Error bounds on the dipole moment μ_z of quartet CoO

CoO has a bond of 1.62 Å, with z pointing from Co to O. Ĥ is the Coulomb Hamiltonian of 15 electrons (20 more are frozen) in 10 orbitals: 7σ² 1δ³ 8σ² 3π⁴ 9σ² 4π² of Hartree–Fock (ROHF) in def2-TZVP, and the virtual combination closest to the MINAO space. Its rounded integrals define a finite-basis problem, not the continuum one. Energies are in mEh, with totals counted from E(ROHF) = −1456.151 Eh. The spin-averaged Fock levels are 7σ −1137 (89% on O), 1δ −659/−224, 8σ −638 (86% on Co), 3π −415 (92% on O), 9σ −341 (65% on O), 4π −203 (94% on Co) and 10σ 84 (69% on Co). Percentages are uncertified weights of orbitals on atoms and, below, of vectors in excitations i → a of the ROHF determinant (only the largest are listed).

ψ is the lowest of 432 ⁴A₁ states (in C₂v), and A is the dipole moment μ_z, Σqz over all charges q, about the centre of nuclear charge (in D). Operators are projected on these states. Atomic orbitals are the valence MINAO functions, projected on the active orbitals and Löwdin-orthogonalized. Enclose ⟨A⟩ in ψ from the means E, a and standard deviations σ, Δ of Ĥ, A in trial states φ: configuration interaction truncated by excitation rank. A sharp floor under the second level may be used. Bounds are rounded outwards. Widths are taken from the printed bounds; other table entries, intermediate steps and diagnostics use unrounded values.

As an exception, ratios quoted in the text come from the printed numbers. Bounds on sin θ are rounded up, and the worst-case cos θ down.

The one-electron matrix of A has the rounded eigenvalues −7.83, −5.55 (×2), −4.25, 1.77, 1.79 (×2), 1.88 (×2), 2.79, and the frozen electrons add 20.17. Filling the unrounded ones from either end with 9 up spins and 6 down spins gives A₋ = −13.5 ≤ A ≤ A₊ = 28.7. Shell by shell, ROHF gives 20.168 (frozen electrons) − 2×5.280 (7σ) + 3×1.786 (1δ) + 2×0.531 (8σ) − 4×5.186 (3π) − 2×3.094 (9σ) + 2×1.523 (4π) ≈ −7.86. The determinant's Δ² = 2×3.61² (9σ → 10σ) + 2×1.68² (8σ → 10σ) + 2×1.59² (3π → 4π) ≈ 6.1², and its σ² = 181² is 27% 9σ² → 10σ², 19% 8σ 3π → 4π 10σ and 13% 3π 9σ → 4π 10σ. The second ⁴A₁ level (47% 8σ 3π → 4π 10σ), rounded down, is β = 23. A verified Cholesky factorization of Ĥ − β plus a rank-one term proves that only ψ lies below it (this step needs the whole matrix, and is not timed below).

Write ψ = φ cos θ + χ sin θ, with χ ⊥ φ. Any admixture of levels above β adds to the spread of φ's energy, so (Temple, Eckart) tan θ ≤ σ/(β − E), which for CISD is 76.96/(23 + 55.6): at worst, sin θ = 0.6997 and cos θ = 0.7144. If B ⪰ 0 has mean b in φ, Cauchy–Schwarz gives ⟨B⟩ ≥ ⟨ψ|B|φ⟩²/b ≥ (b cos θ − Δ sin θ)²/b for a positive bracket (Weinhold). Here a = −5.87 and Δ = 5.192. For B = A + 13.5 the bracket is 7.63×0.7144 − 5.192×0.6997 = 1.82, so ⟨A⟩ ≥ −13.5 + 1.82²/7.63 ≈ −13.1. For B = 28.7 − A the bracket is 34.57×0.7144 − 5.192×0.6997 = 21.06, so ⟨A⟩ ≤ 28.7 − 21.06²/34.57 ≈ 15.9.

The same steps for each trial state, with the milliseconds taken to find it, give:
φ | dimension | ms | E | σ | a | Δ | sin θ ≤ | lower | upper
ROHF | 1 | <0.1 | 0.0 | 181 | −7.86 | 6.07 | 0.992 | A₋ | A₊
CIS | 19 | 0.2 | −1.3 | 180 | −7.83 | 6.07 | 0.992 | A₋ | A₊
CISD | 100 | 0.5 | −55.6 | 77.0 | −5.87 | 5.19 | 0.700 | −13.1 | 15.9
CISDT | 288 | 3 | −62.8 | 16.5 | −6.05 | 4.71 | 0.190 | −8.0 | −3.0
CISDTQ | 420 | 7 | −63.1 | 0.345 | −6.033 | 4.71 | 0.00401 | −6.071 | −5.994

The ROHF value, −7.8585, is first excluded by CISDTQ, and that proves that correlation in this space raises ⟨A⟩ by 1.787 to 1.865 D. ⟨A⟩ is negative, as CISDT is the first to prove, so that the O end is the negative one. The width at CISDTQ is 4.2% of 1.83, the distance from ROHF's −7.86 to the uncertified true −6.03.

Diagonalization (uncertified) gives E₀ = −63.11 and ⟨A⟩ = −6.0332, and locates the slack. For some of the trial states, the table compares the bound on sin θ that an exact E₀ would allow with the true value, and then shows what the error χ is made of and how much it changes ⟨A⟩:
φ | E − E₀ | Eckart's √((E − E₀)/(β − E₀)) | true sin θ | χ | unsigned cosine of χ and (A − a)φ | linear term, sin 2θ ⟨χ, Aφ⟩ | ⟨A⟩ − a
CISD | 7.5 | 0.30 | 0.16 | 61% triples | 0.14 | −0.23 | −0.16
CISDT | 0.34 | 0.063 | 0.027 | 81% quadruples | 0.049 | 0.012 | 0.017
CISDTQ | 6.5×10⁻⁵ | 0.00087 | 0.00022 | 83% 5-fold excitations | 0.0015 | −3.1×10⁻⁶ | −2.5×10⁻⁶

At CISDT, the bound on sin θ is 7.0 times the truth: it allows for an error only 86.1 above E₀, while the root-mean-square excitation is 618. For CISDT, (A − a)φ is 81% singles and χ mainly quadruples, and taking the two as parallel overstates the linear term 20-fold.

With CISDTQ's sin θ ≤ 0.00401, other observables are bounded too:
observable | range | ROHF | a | Δ | lower | upper
spin population of O, n↑ − n↓ on that atom for the largest S_z | [−1, 4] | 0.14 | 0.453 | 0.769 | 0.447 | 0.460
electric field gradient at O, Σq(3z² − r²)/r⁵ over all other charges q, about that nucleus (in a.u.) | [−5.9, 6.2] | 1.555 | 0.668 | 2.65 | 0.646 | 0.690

Varying Co–O, with new orbitals, CISDTQ gives:
Co–O | β − E | σ | sin θ ≤ | range | a | Δ | lower | upper
1.40 Å | 135 | 0.215 | 0.00160 | [−11.9, 26] | −4.241 | 4.76 | −4.257 | −4.225
1.62 Å | 86 | 0.345 | 0.00401 | [−13.5, 28.7] | −6.033 | 4.71 | −6.071 | −5.994
1.80 Å | 53 | 0.356 | 0.00666 | [−15.6, 30.6] | −6.68 | 4.71 | −6.75 | −6.62
1.90 Å | 41 | 0.355 | 0.00862 | [−16.9, 31.6] | −6.97 | 4.74 | −7.06 | −6.88

So ⟨A⟩ falls at each step from 1.40 Å to 1.90 Å.